Stability against breakup of charges (−2, −2, +3, +3) of masses (3, 2, 1, 1)

Four point charges move in continuous three-dimensional space, with H = Σ pᵢ²/2mᵢ + Σᵢ<ⱼ qᵢqⱼ/rᵢⱼ and ħ = 1. Particles 1 to 4 have charges −2, −2, +3, +3 and masses 3, 2, 1, 1. E is the bottom of the spectrum, at zero total momentum, with identical particles symmetric in space. Labels such as 13 name groups of particles. Is there a bound state, and by how much?

All bounds are rounded outwards (lower ones down, upper ones up). Percentages come from the printed numbers and, except the first trial function's, are rounded down.

By the HVZ theorem the continuum starts at the lowest breakup into two fragments. A trial energy proves binding only against lower bounds on those. A fragment with no attraction counts as 0, and a pair with attraction −g/r and ν = 1/mᵢ + 1/mⱼ has −g²/(2ν). Triples are bounded below by a verified local energy (Barta) or by their pairs. Upper bounds come from Gaussians or from their own breakups. Rounded outwards:
13, 14: g = 6, ν = 4/3, energy −13.5
23, 24: g = 6, ν = 1.5, energy −12
123, 124: [−17.2192, −17.1812], at least 27% below its pair 13
134: [−13.5207, −13.5000], not shown to be below its pair 13
234: [−12.0184, −12.0000], not shown to be below its pair 23

The breakups, up to symmetry, are:
fragments | their charges | energy
13 + 24 | +1, +1 | −25.5
123 + 4 | −1, +3 | [−17.2192, −17.1812]
134 + 2 | +4, −2 | [−13.5207, −13.5000]
234 + 1 | +4, −2 | [−12.0184, −12.0000]
12 + 34 | −4, +6 | 0
The lowest is 13 + 24.

A first trial function is exp(−Σ aᵢⱼrᵢⱼ²), with a₁₃ = a₁₄ = 2.1, a₂₃ = a₂₄ = 1.8 and the rest zero. Its kinetic energy is (3/2)Σaν ≈ (3/2)(2 × 2.1 × 4/3 + 2 × 1.8 × 1.5) ≈ 16.50. Each ⟨1/r⟩ is √(8/(πΩ)), where Ω is the pair's resistance in a network of conductances aᵢⱼ: Ω₁₂ = 0.5159, Ω₁₃ = Ω₁₄ = 0.3663, Ω₂₃ = Ω₂₄ = 0.4060, Ω₃₄ = 0.5128. The potential energy is 4 × 2.222 − 12 × 2.637 − 12 × 2.504 + 9 × 2.228 ≈ −32.75. The total, about −16.25, is 36% short of −25.5000.

Sums of such Gaussians, symmetrized and with every aᵢⱼ locally optimized as a random search adds terms, under a growing cap on their widths, give in ball arithmetic the upper bounds U. Margins are relative, and rounded down.
Gaussians | U | margin below −25.5000 | seconds
1 | −21.28 | −16.6% | 0.04
3 | −24.39 | −4.36% | 0.1
8 | −25.19 | −1.22% | 0.4
20 | −25.3453 | −0.607% | 1.2
60 | −25.4078 | −0.362% | 2.9
200 | −25.4730 | −0.106% | 11

The best U stays 0.027 above the fragments' upper bound, with ⟨r₃₄⟩ = 43 in the last trial state. So no binding is found, though these bounds don't exclude it. A separate splitting of H into triples gives E ≥ −30.053, so the binding energy is at most 4.56.